Free energy of the two-species Widom–Rowlinson gas on a two-dimensional net with coordination 6 and 7

The infinite net has sites A, B and C in each cell (x,y). The bonds are A–A(0,1), A–B, A–B(0,−1), A–B(0,1), A–C(−1,0), A–C(−1,−1), B–B(0,1), B–C, B–C(0,−1), C–C(0,1) and their translates, where a bare letter means cell 0. Each site is empty (0, with n = 0) or holds a particle a or b (n = 1). cᵢⱼ is 1 for two particles of different species and otherwise 0. The Boltzmann weight has a factor (1 − cᵢⱼ) for each bond and (1/2)^nᵢ for each site. Z sums these weights on a box of N sites with free boundaries. Bound p = lim (ln Z)/N, which is −βf per site.

Bounds are rounded outwards (lower ones down, upper ones up). Gaps and percentages come from the printed numbers.

Give the states 0, a, b independent probabilities (2/3, 1/3, 0) on every site, which breaks no exclusion. By Gibbs–Bogoliubov, p is at least any state's entropy plus its mean log weight, here 0.6365 + (1/3) ln(1/2), so p ≥ 0.4054.

Order the sites by y, then x, then letter, and write the weight as a product of one factor W per site, which depends on that site and on a few earlier ones, its shield. Summing over the last site turns its W into a number R(shield), and so on backwards, so each site multiplies Z by between min R and max R. Moving a positive factor from some sites in one W to their translates in another leaves p unchanged, and can make R more even. Each site is numbered 0, and its shield 1, 2, … is the first k of its list, but always includes those before the semicolon, with which it interacts.
A: C(−1,0), B(0,−1), A(0,−1), C(−1,−1); C(0,−1), A(1,−1), B(1,−1), A(−1,0)
B: A, C(0,−1), B(0,−1), A(0,−1); C(−1,0), A(1,−1), B(1,−1), C(1,−1)
C: B, C(0,−1); A(1,−1), B(1,−1), A, C(1,−1), C(−1,0), A(2,−1)
Shield states are listed up to permuting the species. States that break an exclusion within the shield cannot occur, and are left out.

With nothing moved, only the sites that interact with site 0 matter.
A: With the exclusion already obeyed on 2–3, 1–4 and 3–4, W = (1 − c₀₁)(1 − c₀₂)(1 − c₀₃)(1 − c₀₄) · (1/2)^n₀, so R(0000) = 1 + 2×1/2 = 2, R(0a0b) = R(a0b0) = R(ab00) = R(ab0a) = R(abb0) = 1, and otherwise R = 3/2.
B: With the exclusion already obeyed on 1–3, 2–3, 1–4 and 3–4, W = (1 − c₀₁)(1 − c₀₂)(1 − c₀₃)(1 − c₀₄) · (1/2)^n₀, so R(0000) = 1 + 2×1/2 = 2, R(0a0b) = R(ab00) = R(ab0a) = 1, and otherwise R = 3/2.
C: With the exclusion already obeyed on 1–2, W = (1 − c₀₁)(1 − c₀₂) · (1/2)^n₀, so R(00) = 1 + 2×1/2 = 2, R(0a) = R(a0) = R(aa) = 1 + 1/2 = 3/2.
Hence 1 × 1 × 3/2 ≤ e^(3p) ≤ 2 × 2 × 2, and 0.135 ≤ p ≤ 0.694.

At k = 2, move factors from 1 of B to 0 of A; 4 of B to 0 of A; 1 of C to 0 of B; 2 of C to 0 of C; 1,4 of B to 0,3 of A and 1,2 of C to 0,2 of B.
A: With the exclusion already obeyed on 2–3, 1–4 and 3–4, W = (1 − c₀₁)(1 − c₀₂)(1 − c₀₃)(1 − c₀₄) · (1/2)^n₀ · (5/7)^(2n₀ − n₀n₃), so R(0000) = 1 + 2×25/98 = 74/49, R(000a) = R(0a00) = R(0a0a) = R(a000) = R(a00a) = R(aa00) = R(aa0a) = 1 + 25/98 = 123/98, R(0a0b) = R(a0b0) = R(ab00) = R(ab0a) = R(abb0) = 1, and otherwise R = 19/14.
B: With the exclusion already obeyed on 1–3, 2–3, 1–4 and 3–4, W = (1 − c₀₁)(1 − c₀₂)(1 − c₀₃)(1 − c₀₄) · (1/2)^n₀ · (7/5)^(n₁ − n₁n₄ + n₄) · (4/5)^(n₀ − n₀n₂), so R(0000) = 1 + 2×2/5 = 9/5, R(00a0) = R(0a0b) = R(ab00) = R(ab0a) = 1 + 2/5 = 7/5, R(0a00) = R(0aa0) = 1 + 1/2 = 3/2, R(0a0a) = R(0aaa) = R(aa00) = R(aa0a) = R(aaa0) = R(aaaa) = 7/5 + 7/10 = 21/10, and otherwise R = 49/25.
C: With the exclusion already obeyed on 1–2, W = (1 − c₀₁)(1 − c₀₂) · (1/2)^n₀ · (5/4)^(−n₀ + n₁ − n₁n₂ + n₂), so R(00) = 1 + 2×2/5 = 9/5, R(0a) = R(a0) = R(aa) = 5/4 + 1/2 = 7/4.
Hence 1 × 7/5 × 7/4 ≤ e^(3p) ≤ 74/49 × 21/10 × 9/5, and 0.298 ≤ p ≤ 0.581.

Next, arbitrary moved factors are optimized for each side separately, the lower one by a local search. The upper bound is then the Markov entropy decomposition, which replaces the entropy per site by that of a site given its shield. Gaps are relative to Δ ≈ 0.461, the midpoint of the best bounds.
k | shield states | p ≥ | p ≤ | gap/Δ | time
2 | 44 | 0.429 | 0.506 | 17% | 0.3 s
3 | 49 | 0.432 | 0.493 | 13% | 0.4 s
4 | 61 | 0.435 | 0.493 | 13% | 0.4 s
5 | 146 | 0.449 | 0.472 | 5.0% | 0.5 s
6 | 350 | 0.452 | 0.469 | 3.7% | 0.7 s
7 | 843 | 0.4578 | 0.4646 | 1.5% | 4 s
8 | 2,202 | 0.4587 | 0.4638 | 1.1% | 19 s

Adding C(0,−1) for A, C(−1,0) for B and A for C at k = 5 divides the gap by 2.5, while adding B(1,−1) for C at k = 4 removes 4.9% of it. The Bethe approximation, 0.4452, lies 2.9% of Δ below the best lower bound. At k = 6, the upper bound is 0.694 with nothing moved, 0.578 with one-site factors, 0.488 with pairs, 0.472 with triples and 0.469 with four-site factors, as with all factors.

The local distribution that attains the k = 8 upper bound has, uncertified, ⟨nᵢ⟩ = 0.297, against 0.333 in the product state. With the weight (1/2)^(nᵢ) changed to w^(nᵢ), w = 5/12 gives p ≤ 0.4123 and w = 3/5 gives p ≤ 0.5209. As p is convex in ln w, with slope ⟨nᵢ⟩, chords to p ≥ 0.4587 prove 0.254 ≤ ⟨nᵢ⟩ ≤ 0.342, averaged over sites. For the entropy s = p − ⟨nᵢ⟩ ln(1/2) that means 0.634 ≤ s ≤ 0.701, out of ln 3 = 1.099.